An infinite flat honeycomb sheet of Be, with a cell of 6.5 bohr and model ions

The sheet has two axes of 6.5 bohr at 120°, and each cell holds Be at ±(1/3, 2/3, 0), given as two fractions of those axes and a height z in bohr. The atoms are clamped model ions, with Z = 2, r_c = 1 for Be. They repel as point charges, and attract an electron by −Z[erf(2r/r_c + 2) + erf(2r/r_c − 2)]/2r. Electrons, N = 4 per cell, move in all of three-dimensional space with kinetic energy p²/2 and repulsion 1/r (atomic units). Bound the ground-state energy per cell, e, in the limit of large periodic supercells. Then do the same for a second geometry (kagome sheet), with N = 6. That sheet has two axes of 8.3 bohr at 120°, and each cell holds Be at (1/2, 0, 0), (0, 1/2, 0), (1/2, 1/2, 0), given as two fractions of those axes and a height z in bohr.

Bounds are rounded outwards (lower ones down, upper ones up). Gaps, percentages and bounds on energy differences come from the printed numbers.

From below. Replace the repulsion by erf(r/s)/r with s = 2.2, which is smaller and has a positive Fourier transform. Its energy then lies above its tangent at any reference charge (Onsager). Neutralize each ion by Gaussian clouds ∝ exp(−r²/w²), with the charges 2 (w = 2.1). The electrons become independent, and a cloud of charge q adds q erf(r/√(w² + s²))/r to its ion's potential, which makes it short-ranged:

r | 0.7 | 1 | 3 | 4 | 6
Be | 0.16 | −0.28 | −0.11 | −0.031 | −0.0018

The constants per cell are −N/(s√π) = −1.0258 for the electrons' self-energy, −1.2212 for the clouds', and 0.5373 from the leftover repulsions Σqq′ erfc(d/√(w² + w′² + s²))/d between sites at distance d. They come from these pairs, at unrounded d:

pair | d | number per cell | energy
Be–Be | 3.753 | 3 | 0.4829
Be–Be | 6.500 | 6 | 0.0475
Be–Be | 7.506 | 3 | 0.0065
Be–Be | 9.929 | 6 | 0.0004
others | – | – | 4×10⁻⁵

Neumann walls can only lower the levels, so cut space at a centred slab of thickness 12. Outside it the potential exceeds −0.0039, so nothing there lies below the Fermi level, −0.0769. Each screened ion's potential is negative from the walls on, so adding its mirror images lowers the potential inside and makes it periodic. Those bands are certified with 823 cosine and plane waves, where a Schur complement for the others costs 0.00027 (partly a fixed safety margin on the levels), and on 169 k-points, where concavity in k costs 0.0049. With both allowances they sum to at least −0.8968, and the occupied ones, with all but the farthest waves' part of that complement, are:

band | parity | near k = 0 | sampled range | electrons | energy
1 | even in z | −0.390 | −0.390 to −0.229 | 2 | −0.6199
2 | even in z | 0.026 | −0.210 to 0.039 | 1.35 | −0.2124
3 | even in z | 0.157 | −0.118 to 0.157 | 0.28 | −0.0276
4 | odd in z | −0.102 | −0.102 to 0.065 | 0.37 | −0.0319
The energies total −0.8918. Concavity, the farthest waves and rounding take off another 0.0050.

From above. Take Bloch orbitals that vanish on the walls (762 waves, periodic parts frozen around each of 49 k-points). Confining the electric field to the slab can only raise its energy (Thomson), which bounds the electrostatics by an Ewald sum over mirror images, whose cores only repel. The freezing damps exchange at separation r by no more than a factor 1 − (r/21)², and what lies beyond is negative and dropped.

trial state | kinetic | ions and Hartree ≤ | exchange ≤ | e ≤ | time
unpolarized | 0.9354 | −1.9249 | −0.7868 | −1.776 | 4 s

The lower bound depends on the clouds as follows, each with its own s. The sums list the three constants in the order above, and gaps are relative to the trial state's exchange energy.

clouds | s | constants + bands | e ≥ | gap to −1.776, over 0.7868 | time
points (w = 0) | 2.8 | −0.8060 − 1.6120 + 0.1896 − 0.5892 | −2.818 | 132% | 0.4 s
2 (w = 2.1) | 2.2 | −1.0258 − 1.2212 + 0.5373 − 0.8968 | −2.607 | 106% | 0.4 s
1.1 (w = 2.1) + 0.9 (w = 2.2) | 2.2 | −1.0258 − 1.2045 + 0.5615 − 0.9380 | −2.607 | 106% | 0.4 s

At fixed clouds, s trades two losses, measured here in the best trial state: the dropped repulsion erfc(r/s)/r, mirror images included, and the energy of the density's fluctuations about its mean.

s | dropped repulsion | fluctuations | constants + bands | e ≥
0.99 | 0.0677 | 1.55 | −2.2796 − 1.4418 + 0.3012 − 0.1636 | −3.584
1.5 | 0.160 | 0.835 | −1.5045 − 1.3566 + 0.3774 − 0.3526 | −2.837
2.2 | 0.356 | 0.442 | −1.0258 − 1.2212 + 0.5373 − 0.8968 | −2.607
2.8 | 0.583 | 0.289 | −0.8060 − 1.1058 + 0.7251 − 1.5195 | −2.707
3.3 | 0.807 | 0.215 | −0.6839 − 1.0167 + 0.9148 − 2.1044 | −2.891

The walls can also be moved in. The spreads are the electrons' uncertified rms z.

slab | potential outside ≥ | e ≥ (Neumann) | spread | e ≤ (Dirichlet) | spread
7 | −0.13 | −2.710 | some at the floor | −1.668 | 1.18
10 | −0.018 | −2.614 | 1.51 | −1.767 | 1.42
12 | −0.0039 | −2.607 | 1.52 | −1.776 | 1.56

So −2.607 ≤ e ≤ −1.776, a gap of 0.208 per electron. Per cell it is 106% of the trial exchange energy and 47% of the upper bound's size. Narrowing the slab to 7 costs 0.103 below and 0.108 above, and there the proved floor outside, which is not sharp, limits the Fermi level. At s = 2.2 the two losses make up 42.8% and 53.2% of the gap, and the band sum's allowances 0.6%, which leaves 3.4% for the rest.

The second sheet. With s = 2.2 and the clouds 2 (w = 2.1), the pair terms include 0.649 from 6 Be–Be at 4.150, 0.020 from 6 Be–Be at 7.188 and 0.006 from 9 Be–Be at 8.300. In a slab of 12, the floor outside is −0.0054 and the bands fill to −0.0630:

band | parity | near k = 0 | sampled range | electrons | energy
1 | even in z | −0.368 | −0.368 to −0.284 | 2 | −0.649
2 | even in z | −0.079 | −0.257 to −0.079 | 2 | −0.406
3 | even in z | 0.013 | −0.153 to 0.013 | 1.38 | −0.149
4 | odd in z | −0.089 | −0.089 to 0.005 | 0.62 | −0.045
The energies total −1.249. Concavity, the farthest waves and rounding take off another 0.009.

trial state | kinetic | ions and Hartree ≤ | exchange ≤ | e ≤ | time
unpolarized | 1.371 | −2.930 | −1.167 | −2.72 | 9 s

clouds | s | constants + bands | e ≥ | gap to −2.72, over 1.167 | time
points (w = 0) | 2.8 | −1.209 − 2.418 + 0.210 − 0.826 | −4.25 | 131% | 2 s
2 (w = 2.1) | 2.2 | −1.539 − 1.832 + 0.675 − 1.258 | −3.96 | 106% | 2 s
1.1 (w = 1.8) + 0.9 (w = 2.4) | 2.2 | −1.539 − 1.848 + 0.671 − 1.236 | −3.96 | 106% | 2 s

s | dropped repulsion | fluctuations | constants + bands | e ≥
0.99 | 0.0983 | 2.34 | −3.419 − 2.163 + 0.356 − 0.234 | −5.46
1.5 | 0.231 | 1.26 | −2.257 − 2.035 + 0.459 − 0.497 | −4.33
2.2 | 0.509 | 0.669 | −1.539 − 1.832 + 0.675 − 1.258 | −3.96
2.8 | 0.826 | 0.438 | −1.209 − 1.659 + 0.931 − 2.136 | −4.08
3.3 | 1.14 | 0.326 | −1.026 − 1.525 + 1.188 − 2.955 | −4.32

slab | potential outside ≥ | e ≥ (Neumann) | spread | e ≤ (Dirichlet) | spread
7 | −0.18 | −4.21 | some at the floor | −2.58 | 1.17
10 | −0.025 | −3.97 | 1.59 | −2.70 | 1.48
12 | −0.0054 | −3.96 | 1.58 | −2.72 | 1.55

So −3.96 ≤ e ≤ −2.72, a gap of 0.207 per electron. Per atom (2 in the first cell and 3 in the second), the second energy minus the first lies between −0.44 and 0.40, though the upper bounds alone differ by −0.02.